Foreseeing from small pieces where a 2-RDM bound needs help: 8 electrons in 8 orbitals of the molecule OC=[SiH2]

The molecule CH₄OSi (SMILES OC=[SiH2]). Bond lengths in Å: C–Si 1.76; C–H5 1.08; Si–H6 1.45. We keep 8 electrons in 8 localized RHF/def2-SVP orbitals, and freeze the other 24. Filled in the mean field: 1 = σ(C–H5), 2 = σ(C–Si), 3 = σ(Si–H6), 4 = π(C–Si). Empty: 5 = π*(C–Si), 6 = σ*(Si–H6), 7 = σ*(C–Si), 8 = σ*(C–H5).

H = Σ h_pq E_pq + ½ Σ (pq|rs)(E_pq E_rs − δ_qr E_ps), where E_pq = a_p†a_q + b_p†b_q, and a and b annihilate up and down electrons. Our bounds are for this finite model, defined by these rounded integrals, with h_pq = h_qp, (pq|rs) = (qp|rs) = (rs|pq) and all others zero. Repulsion integrals under 15 were replaced by their mean field. All energies are in millihartree.
h11 = −3226, h22 = −3470, h33 = −2558, h44 = −2653, h55 = −2508, h66 = −1998, h77 = −2421, h88 = −2318, h12 = −135, h13 = 15, h16 = −12, h17 = −35, h18 = −364, h23 = −69, h26 = 11, h27 = −279, h28 = −46, h36 = −128, h37 = 147, h45 = −339, h67 = 157, h68 = 58, h78 = −65
(11|11) = 712, (11|22) = 397, (11|33) = 169, (11|44) = 345, (11|55) = 371, (11|66) = 199, (11|77) = 345, (11|88) = 646, (22|22) = 642, (22|33) = 268, (22|44) = 424, (22|55) = 412, (22|66) = 302, (22|77) = 496, (22|88) = 408, (33|33) = 589, (33|44) = 254, (33|55) = 263, (33|66) = 503, (33|77) = 296, (33|88) = 170, (44|44) = 366, (44|55) = 363, (44|66) = 273, (44|77) = 368, (44|88) = 339, (55|55) = 387, (55|66) = 277, (55|77) = 374, (55|88) = 367, (66|66) = 476, (66|77) = 314, (66|88) = 198, (77|77) = 438, (77|88) = 352, (88|88) = 643
(14|14) = 18, (15|15) = 25, (18|18) = 153, (24|24) = 57, (25|25) = 22, (26|26) = 15, (27|27) = 102, (28|28) = 23, (36|36) = 115, (37|37) = 18, (45|45) = 109, (47|47) = 23, (57|57) = 26, (58|58) = 18, (67|67) = 25, (78|78) = 15
(11|12) = 15, (11|16) = 41, (11|26) = −28, (11|27) = 95, (11|28) = 32, (11|36) = 23, (11|37) = −19, (11|45) = 137, (11|67) = −15, (22|17) = 18, (22|18) = 97, (22|26) = −25, (22|27) = 91, (22|28) = −19, (22|36) = 45, (22|37) = −35, (22|45) = 83, (22|67) = −37, (33|16) = −15, (33|18) = 22, (33|26) = 36, (33|27) = −37, (33|36) = −79, (33|45) = −56, (44|18) = 63, (44|27) = 36, (44|36) = 35, (44|37) = −19, (44|45) = 49, (44|67) = −18, (55|18) = 80, (55|27) = 55, (55|36) = 35, (55|37) = −15, (55|45) = 66, (55|67) = −17, (66|18) = 25, (66|26) = 26, (66|27) = −33, (66|36) = −66, (66|45) = −46, (77|18) = 80, (77|27) = 55, (77|36) = 41, (77|37) = −18, (77|45) = 43, (77|67) = −19, (88|16) = 36, (88|26) = −27, (88|27) = 104, (88|28) = 23, (88|36) = 23, (88|37) = −20, (88|45) = 134, (88|67) = −20
(14|15) = 21, (14|58) = 15, (15|24) = 18, (15|58) = 19, (18|27) = 43, (18|45) = 44, (24|25) = 17, (24|57) = 33, (25|47) = 17, (26|27) = −19, (26|45) = −17, (27|45) = 78, (28|78) = 15, (37|67) = 16

We want to raise a lower bound on the energy E of the lowest singlet. In a large molecule, trying every condition would be too slow. Can small pieces of it, as in the method of increments, tell us which to add? The variational 2-RDM (two-electron reduced density matrix) lower bound, or bootstrap, is a semidefinite program. Its unknowns are the one- and two-body moments (expectation values), and it minimizes ⟨H⟩ under conditions that the true state meets. The moments that it finds, the minimizer, need not be those of any state. They can be taken real, and averaged over spin rotations and the changes of orbitals' signs that leave H unchanged. We start with the sum rules ⟨N⟩ = 8, ⟨E_pq N⟩ = 8⟨E_pq⟩ and ⟨S²⟩ = 0, and with ⟨O†O⟩ ≥ 0 for every O that removes two electrons (the P condition), adds two (Q) or moves one (G). At each step we try several further conditions, and keep the cheapest that gains at least half as much as the best.

For orbital 1, say, α1 = a1†a1, β1 = b1†b1, α1′ = 1 − α1, n1 = E11, m1 = 2 − n1, S1 is its spin, and s1 and d1 project on single and double occupation. A configuration lists the number of electrons in each orbital. The upper bound comes from a trial state, here the lowest singlet eigenvector, at −14300.733. Its main configurations, with their weights rounded down, are 22220000 93.0%, 22202000 3.5%, 21211010 0.93%, 22020200 0.72%, 02220002 0.65%, 20220020 0.31%. Numbers are computed in floating point unless they are called proved. Proved bounds are rounded outwards. Unproved energies and gains can be off by 1 in their last digit, as we round them so that they add up. Working uses the printed numbers, an expectation value given without working uses the unrounded moments, and a 0 may be a small number rounded.

We group each empty orbital with the filled one with which it has the largest exchange integral (pq|pq), which gives {1,8}, {2,7}, {3,6} and {4,5}. A piece is a few of these groups, with the other orbitals frozen at their mean-field occupations. P, Q and G are exact for two electrons or two holes, so the error starts with pairs of groups. We compare them with the lowest singlet of each such piece that has two to four empty orbitals.
piece | filled orbitals | largest integral that excites both | gap
{1,2,7,8} | σ(C–H5) and σ(C–Si) | (18|27) = 43 | 0.414
{1,3,6,8} | σ(C–H5) and σ(Si–H6) | none | 0.029
{1,4,5,8} | σ(C–H5) and π(C–Si) | (18|45) = 44 | 1.247
{2,3,6,7} | σ(C–Si) and σ(Si–H6) | none | 0.170
{2,4,5,7} | σ(C–Si) and π(C–Si) | (27|45) = 78 | 1.080
{3,4,5,6} | σ(Si–H6) and π(C–Si) | none | 0.165
If these errors simply added, the whole bound's would be 3.105.

Step 1. P, Q and G give −14306.246, which leaves a gap of 5.513. We show a few of the moments, rounded, in units of 10⁻⁴. We mostly pick ones that differ a lot from the trial state's, or that a test below depends on.
moment | meaning | trial state | minimizer
d7 | σ*(C–Si) doubly occupied | 42 | 60
m1n8 | holes in σ(C–H5) times electrons in σ*(C–H5) | 317 | 402
m3n5 | holes in σ(Si–H6) times electrons in π*(C–Si) | 15 | 285
n5n6 | electrons in π*(C–Si) times electrons in σ*(Si–H6) | 21 | 299
S5·S7 | spin correlation of π*(C–Si) and σ*(C–Si) | −45 | −67
E51² | a pair from σ(C–H5) to π*(C–Si) | −278 | −792
E52E74 | electrons from σ(C–Si) to π*(C–Si) and from π(C–Si) to σ*(C–Si) | 77 | −117
Against the trial state, the minimizer changes the terms of H that move no electrons by +8.34. Among the others, it saves most on moving two electrons from σ(C–Si) and π(C–Si) to π*(C–Si) and σ*(C–Si) (−1.82), then a pair from π(C–Si) to π*(C–Si) (−1.41), then a pair from σ(C–H5) to σ*(C–H5) (−1.29).
With K = n5 + n6 + n7 + n8 electrons excited, ⟨K(K − 1)⟩/⟨K⟩ would be 1 for double excitations alone. It is 1.08 in the trial state and 2.19 in the minimizer, whose excitations come in larger bunches.

To find the numbered tests, we scan thousands of simple inequalities at the minimizer, and pick a few that it breaks, favouring short ones with a large estimated gain.

Erdahl's T1 condition is ⟨O†O + OO†⟩ ≥ 0 for any sum O of products of three annihilators. The three-body terms cancel.
(1) This tests the amplitude for moving a pair from π(C–Si) to π*(C–Si) with the T1 operators u = a1b1a8, v = a4b4a8 and w = a5b5a8, writing (u,v) for ⟨u†v + vu†⟩.
(u,u) = ⟨α1β1α8 + α1′β1′α8′⟩ = ⟨α8 + α1′β1′ − α1′α8 − β1′α8⟩ = 107 + 97 − 105 − 96 = 3
(v,v) = ⟨α4β4α8 + α4′β4′α8′⟩ = ⟨α8 + α4′β4′ − α4′α8 − β4′α8⟩ = 107 + 425 − 28 − 28 = 476
(w,w) = ⟨α5β5α8 + α5′β5′α8′⟩ = ⟨1 − α5 − β5 − α8 + α5β5 + α5α8 + β5α8⟩ = 10000 − 487 − 487 − 107 + 424 + 36 + 42 = 9421
(u,v) = ⟨a4†b4†b1a1⟩ = 57
(u,w) = ⟨a5†b5†b1a1⟩ = −396
(v,w) = ⟨a5†b5†b4a4⟩ = −1933
For O = 14u + 3v + w, (O,O) = 196(3) + 9(476) + 9421 + 84(57) + 28(−396) + 6(−1933) = −3605, which is impossible. The trial state gives 1112.

(2) The spin of σ*(C–Si) can't pair fully with σ(C–Si) and π*(C–Si) at once. They have spin j ≤ 1, and its product with a spin ½ is at least −(j + 1)/2. So S7·(S2 + S5) ≥ −s7.
⟨s7 + S2·S7 + S5·S7⟩ = 108 + (−59) + (−67) = −18, which is impossible. The trial state gives 8.3.

T2 is like T1, but for products of a creator followed by two annihilators. Braces limit O to some orbitals. Doublet or quartet limits O to that spin. We can ask that a few orbitals have a positive reduced density matrix, with only the electron numbers and spins that the other orbitals can complete. Its higher moments are new unknowns, shared with any other condition on those orbitals.
A condition's cost is its number of Lagrange multipliers: one for an equation or inequality, and r(r + 1)/2 for each spin block with r rows, which makes 6304 for P, Q and G. Its gain is the rise in the bound when we add it and solve again. Its gain in its piece is defined in the same way, for the piece made of its own orbitals, with the conditions kept so far that lie there.
condition | cost | gain in its piece | gain
T1 on {1,2,7,8} | 220 | 0.381 | 0.470
T1 on {2,3,6,7} | 220 | 0.168 | 0.274
quartet T2 on {1,3,6,8} | 300 | 0.019 | 0.067
quartet T2 on {1,4,5,8} | 300 | 1.169 | 0.776
quartet T2 on {3,4,5,6} | 300 | 0.093 | 0.015
density matrix of {2,4,5,7} | 945 | 1.080 | 0.690
We keep T1 on {1,2,7,8}, and the gap falls to 5.043.

Step 2.
moment | meaning | trial state | minimizer
m1n8 | holes in σ(C–H5) times electrons in σ*(C–H5) | 317 | 380
m3n5 | holes in σ(Si–H6) times electrons in π*(C–Si) | 15 | 276
n5n6 | electrons in π*(C–Si) times electrons in σ*(Si–H6) | 21 | 298
S2·S5 | spin correlation of σ(C–Si) and π*(C–Si) | 24 | 40
E54² | a pair from π(C–Si) to π*(C–Si) | −3737 | −3874
⟨K(K − 1)⟩/⟨K⟩ is 2.11, against 1.08 in the trial state.

The negative eigenvalues of the whole T1 matrix, over spin orbitals, add up to −2697 in those units, with most weight on products of the orbitals 257 (5%), 346 (4%), 247 (4%) and 146 (4%). Those of T2 add up to −13518, led by 5†46 (2%), 5†45 (2%), 4†35 (2%) and 5†16 (2%).

(3) This tests the amplitude for moving a pair from σ(C–H5) to π*(C–Si) with the T1 operators u = a1b1a8, v = a1b6a8 and w = a5b5a8.
(u,u) = ⟨α1β1α8 + α1′β1′α8′⟩ = ⟨α8 + α1′β1′ − α1′α8 − β1′α8⟩ = 104 + 94 − 101 − 89 = 8
(v,v) = ⟨α1β6α8 + α1′β6′α8′⟩ = ⟨α1′ − α1′β6 − α1′α8 + β6α8⟩ = 108 − 53 − 101 + 47 = 1
(w,w) = ⟨α5β5α8 + α5′β5′α8′⟩ = ⟨1 − α5 − β5 − α8 + α5β5 + α5α8 + β5α8⟩ = 10000 − 489 − 489 − 104 + 425 + 34 + 40 = 9417
(u,v) = ⟨−b6†b1α1′ + b6†b1α8⟩ = −1 + (−14) = −15
(u,w) = ⟨a5†b5†b1a1⟩ = −383
(v,w) = ⟨a5†b5†b6a1⟩ = 0
For O = 20u + 17v + w, (O,O) = 400(8) + 289(1) + 9417 + 680(−15) + 40(−383) + 34(0) = −12614, which is impossible. The trial state gives 6188.

(4) The spin of π*(C–Si) can couple to σ(C–Si) only while that holds one electron, and S2·S5 is −¾ in a singlet and ¼ in a triplet. So S2·S5 ≤ ¼ s2.
⟨¼ s2 − S2·S5⟩ = ¼(104) − 40 = −14, which is impossible. The trial state gives 5.2.

T2′ extends T2 by letting each of its two squares add its own single annihilators, on any of the same orbitals, to O.
condition | cost | gain in its piece | gain
T1 on {2,4,5,7} | 220 | 0.791 | 0.258
quartet T2 on {1,2,7,8} | 300 | 0.000 | 0.073
quartet T2 on {1,4,5,8} | 300 | 1.169 | 0.525
quartet T2 on {3,4,5,6} | 300 | 0.093 | 0.022
density matrix of {1,3,6,8} | 945 | 0.029 | 0.292
T1 on {1,2,4,5,7,8} | 2695 | 1.959 | 1.658
T2′ on {1,4,5,8} | 2928 | 1.247 | 0.665
T2′ on {2,3,6,7} | 2928 | 0.170 | 0.592
We keep T1 on {1,2,4,5,7,8}, and the gap falls to 3.385.

Step 3.
moment | meaning | trial state | minimizer
m3n5 | holes in σ(Si–H6) times electrons in π*(C–Si) | 15 | 296
m3n6 | holes in σ(Si–H6) times electrons in σ*(Si–H6) | 310 | 343
n5n6 | electrons in π*(C–Si) times electrons in σ*(Si–H6) | 21 | 296
E76² | a pair from σ*(Si–H6) to σ*(C–Si) | 24 | 56
E62E54 | electrons from σ(C–Si) to σ*(Si–H6) and from π(C–Si) to π*(C–Si) | 490 | 905
⟨K(K − 1)⟩/⟨K⟩ is 1.93, against 1.08 in the trial state.

(5) This tests the amplitude for moving a pair from σ*(Si–H6) to σ*(C–Si) with the T1 operators u = a3a6b6 and v = a3a7b7.
(u,u) = ⟨α3α6β6 + α3′α6′β6′⟩ = ⟨α3′ − α3′α6 − α3′β6 + α6β6⟩ = 89 − 86 − 86 + 87 = 4
(v,v) = ⟨α3α7β7 + α3′α7′β7′⟩ = ⟨α3′ − α3′α7 − α3′β7 + α7β7⟩ = 89 − 37 − 36 + 53 = 69
(u,v) = ⟨a7†b7†b6a6⟩ = 28
For O = 4u − v, (O,O) = 16(4) + 69 − 8(28) = −91, which is impossible. The trial state gives 54.

From here on, if no candidate gains much, we also try T2′ on one or two pieces of three groups, which we pick by an estimate on the whole molecule.
condition | cost | gain in its piece | gain
T1 on {2,3,6,7} | 220 | 0.168 | 0.298
T1 on {3,4,5,6} | 220 | 0.093 | 0.037
density matrix of {1,2,7,8} | 945 | 0.033 | 0.079
T1 on {1,2,3,6,7,8} | 2695 | 0.625 | 0.650
T2′ on {1,3,6,8} | 2928 | 0.029 | 0.179
T2′ on {1,4,5,8} | 2928 | 1.247 | 0.002
T2′ on {2,4,5,7} | 2928 | 1.076 | 0.046
quartet T2 on {2,3,4,5,6,7} | 4095 | 1.622 | 0.904
The last addition has cut the gain of T2′ on {1,4,5,8} from 0.665 to 0.002. We keep T1 on {1,2,3,6,7,8}, and the gap falls to 2.735.

Step 4.
moment | meaning | trial state | minimizer
m3n5 | holes in σ(Si–H6) times electrons in π*(C–Si) | 15 | 324
m3n8 | holes in σ(Si–H6) times electrons in σ*(C–H5) | 3 | 120
m4n6 | holes in π(C–Si) times electrons in σ*(Si–H6) | 21 | 317
E52E74 | electrons from σ(C–Si) to π*(C–Si) and from π(C–Si) to σ*(C–Si) | 77 | −35
E62E54 | electrons from σ(C–Si) to σ*(Si–H6) and from π(C–Si) to π*(C–Si) | 490 | 834
Against the trial state, the minimizer changes the terms of H that move no electrons by +4.72. Among the others, it saves most on moving two electrons from σ(C–Si) and π(C–Si) to π*(C–Si) and σ*(Si–H6) (−1.17), then two electrons from σ(C–Si) and π(C–Si) to π*(C–Si) and σ*(C–Si) (−1.02), then a pair from σ(C–Si) to σ*(C–Si) (−0.77).
⟨K(K − 1)⟩/⟨K⟩ is 1.77, against 1.08 in the trial state.

The negative eigenvalues of T1 add up to −1262, led by 358 (13%), 146 (12%), 355 (9%) and 446 (9%). Those of T2 add up to −5999, led by 4†35 (8%), 5†46 (8%), 1†35 (3%) and 5†16 (3%).

(6) X = β5 + β8 − α3′ takes integer values, so X(X − 1) ≥ 0.
⟨½X(X − 1)⟩ = ⟨α3′ − α3′β5 − α3′β8 + β5β8⟩ = 86 − 81 − 30 + 10 = −15, which is impossible. The trial state gives 83.

condition | cost | gain in its piece | gain
T1 on {1,3,6,8} | 220 | 0.019 | 0.000
T1 on {2,3,6,7} | 220 | 0.168 | 0.000
quartet T2 on {1,4,5,8} | 300 | 1.169 | 0.001
density matrix of {2,4,5,7} | 945 | 1.080 | 0.176
T2′ on {1,2,7,8} | 2928 | 0.033 | 0.004
T2′ on {3,4,5,6} | 2928 | 0.164 | 0.100
quartet T2 on {1,2,3,6,7,8} | 4095 | 0.019 | 0.119
quartet T2 on {1,3,4,5,6,8} | 4095 | 1.254 | 0.102
quartet T2 on {2,3,4,5,6,7} | 4095 | 1.622 | 0.610
We keep quartet T2 on {2,3,4,5,6,7}, and the gap falls to 2.125.

Step 5.
moment | meaning | trial state | minimizer
m3m4 | holes in σ(Si–H6) times holes in π(C–Si) | 15 | 149
m3n8 | holes in σ(Si–H6) times electrons in σ*(C–H5) | 3 | 134
m4n6 | holes in π(C–Si) times electrons in σ*(Si–H6) | 21 | 162
E51E84 | electrons from σ(C–H5) to π*(C–Si) and from π(C–Si) to σ*(C–H5) | 302 | 205
E72E54 | electrons from σ(C–Si) to σ*(C–Si) and from π(C–Si) to π*(C–Si) | −1725 | −1791
⟨K(K − 1)⟩/⟨K⟩ is 1.54, against 1.08 in the trial state.

condition | cost | gain in its piece | gain
T1 on {3,4,5,6} | 220 | 0.093 | 0.000
density matrix of {1,4,5,8} | 945 | 1.247 | 0.008
density matrix of {2,3,6,7} | 945 | 0.170 | 0.207
density matrix of {2,4,5,7} | 945 | 1.080 | 0.053
T2′ on {1,2,7,8} | 2928 | 0.033 | 0.006
T2′ on {1,3,6,8} | 2928 | 0.029 | 0.039
T2′ on {2,4,5,7} | 2928 | 1.076 | 0.000
quartet T2 on {1,2,3,6,7,8} | 4095 | 0.019 | 0.091
quartet T2 on {1,3,4,5,6,8} | 4095 | 1.254 | 0.032
T2′ on {2,3,4,5,6,7} | 30201 | 0.756 | 0.461
We keep T2′ on {2,3,4,5,6,7}, and the gap falls to 1.664.

Step 6.
moment | meaning | trial state | minimizer
m1m3 | holes in σ(C–H5) times holes in σ(Si–H6) | 3 | 106
m1n6 | holes in σ(C–H5) times electrons in σ*(Si–H6) | 4 | 106
m3n8 | holes in σ(Si–H6) times electrons in σ*(C–H5) | 3 | 107
E51E84 | electrons from σ(C–H5) to π*(C–Si) and from π(C–Si) to σ*(C–H5) | 302 | 210
E72E54 | electrons from σ(C–Si) to σ*(C–Si) and from π(C–Si) to π*(C–Si) | −1725 | −1802
⟨K(K − 1)⟩/⟨K⟩ is 1.34, against 1.08 in the trial state.

The negative eigenvalues of T1 add up to −109, led by 148 (10%), 356 (8%), 158 (5%) and 456 (5%). Those of T2 add up to −902, led by 5†45 (5%), 8†18 (4%), 4†45 (4%) and 1†18 (3%).

condition | cost | gain in its piece | gain
density matrix of {2,3,6,7} | 945 | 0.170 | 0.011
T1 on {1,3,4,5,6,8} | 2695 | 1.279 | 0.004
T2′ on {1,3,6,8} | 2928 | 0.029 | 0.033
T2′ on {1,4,5,8} | 2928 | 1.247 | 0.000
T2′ on {2,3,6,7} | 2928 | 0.170 | 0.000
T2′ on {2,4,5,7} | 2928 | 1.076 | 0.000
T2′ on {3,4,5,6} | 2928 | 0.164 | 0.000
quartet T2 on {1,2,3,6,7,8} | 4095 | 0.019 | 0.059
quartet T2 on {1,2,4,5,7,8} | 4095 | 0.119 | 0.062
T2′ on {1,2,3,6,7,8} | 30201 | 0.160 | 0.229
T2′ on {1,2,4,5,7,8} | 30201 | 0.847 | 0.500
We keep T2′ on {1,2,4,5,7,8}, and the gap falls to 1.164.

At four of the six steps, a condition with the largest gain in its piece also gained most in the whole. These six additions cost 70107. Leaving out each addition in turn would lose 0.000, 0.000, 0.204, 0.000, 0.482 and 0.500. So quartet T2 on {2,3,4,5,6,7}, for one, could now be dropped. For comparison, P, Q and G would leave 1.809 with all of T1 at a cost of 15792, or 0.171 with all of T2′ at a cost of 164856.

For the conditions that we kept, the Lagrange multipliers write H as a constant plus terms with nonnegative expectation values (a sum-of-squares certificate, too long to print). Rounding them and the trial state, checking in exact arithmetic and rounding the result outwards proves −14301.897 ≤ E ≤ −14300.732.
Evaluating the certificate in the trial state shows where the remaining gap is, rounded so as to add up: 0.024 in P, 0.079 in Q, 0.362 in G, 0.096 in T1 on {1,2,3,6,7,8}, 0.013 in quartet T2 on {2,3,4,5,6,7}, 0.291 in T2′ on {2,3,4,5,6,7} and 0.299 in T2′ on {1,2,4,5,7,8}. The other conditions have under 0.001 each.